The first heavy-hole miniband of a Ge/SiGe superlattice with two layers in 3.5 nm

At zero in-plane momentum, a heavy hole's envelope u(z) has H = −(d/dz) p (d/dz) + V, with p = (38.1/m) meV nm² for a relative mass m. These model layers repeat without end:

layer | material | d (nm) | V (meV) | m
1 | Si0.3Ge0.7 | 1 | 210 | 0.22
2 | Ge | 2.5 | 0 | 0.2

Enclose miniband 1 for all Bloch vectors, in meV.

All bounds are rounded outwards (lower ones down, upper ones up). Widths, gaps and percentages come from the printed bounds.

A free (Neumann) cut lets u jump, so it can only lower the levels. A hard (Dirichlet) one forces u = 0, and can only raise them. Neither leaves any dependence on the Bloch vector. Cutting all two interfaces leaves boxes with levels V + p(jπ/d)², from j = 0 if free and j = 1 if hard. Here p ≈ 173.2, 190.5 and pπ²/d² ≈ 1709, 301. Rounded outwards, the free levels start 0, 210 and the hard ones 301, 1204.

Each level is certified by a count. A layer's solution with end values u and w gives ⟨H − E⟩ = a(u² + w²) − 2buw, where q = √(|E − V|/p), a = pq cot qd and b = pq/sin qd (hyperbolic if E < V). Adding these forms gives an exact Schur complement, a cyclic matrix in which neighbouring interfaces couple by −b (the last by +b if u is antiperiodic). So the levels below E number Σ ⌊qd/π⌋, over layers with E > V, plus that matrix's negative pivots (Wittrick–Williams).

By Floquet theory the bottom of miniband 1 is the first periodic level. At E = 50.7, with p and q unrounded in the later columns:

layer | E − V | q | qd | a | b
1 | −159.3 | 0.9591 | 0.959 | 223.29 | 149.23
2 | 50.7 | 0.5159 | 1.290 | 28.37 | 102.29

From the interface before layer 1, the diagonal is 251.66, 251.66 and the corner entry −251.52. These rounded entries have pivots 252, 0.28, of the same signs as the exact ones, so the count is 0 + 0 = 0 and the bottom is above 50.7.

The top of miniband 1 is the first antiperiodic level. At E = 153.7:

layer | E − V | q | qd | a | b
1 | −56.3 | 0.5702 | 0.570 | 191.55 | 164.14
2 | 153.7 | 0.8982 | 2.246 | −136.90 | 219.14

From the interface before layer 1, the diagonal is 54.65, 54.65 and the corner entry 55.00. These rounded entries have pivots 54.7, −0.70, of the same signs as the exact ones, so the count is 0 + 1 = 1 and the top is below 153.7.

Bisecting on the same count gives the levels for each choice of cut:

cut at | bottom ≥ | top ≤ | excess over the last row's width | time
every interface | 0 | 301 | 193% | –
middle of layer 1 only | 50.76 | 153.63 | none to these digits | 39 ms on average
middle of layer 2 only | 50 | 260 | 104% | –
no cut | 50.76 | 153.63 | – | 25 ms

With no cut, the bottom is also at most 50.77 and the top at least 153.62, so the width lies in [102.85, 102.87]. Miniband 2 starts in [259.15, 259.16], so the gap above lies in [105.52, 105.54].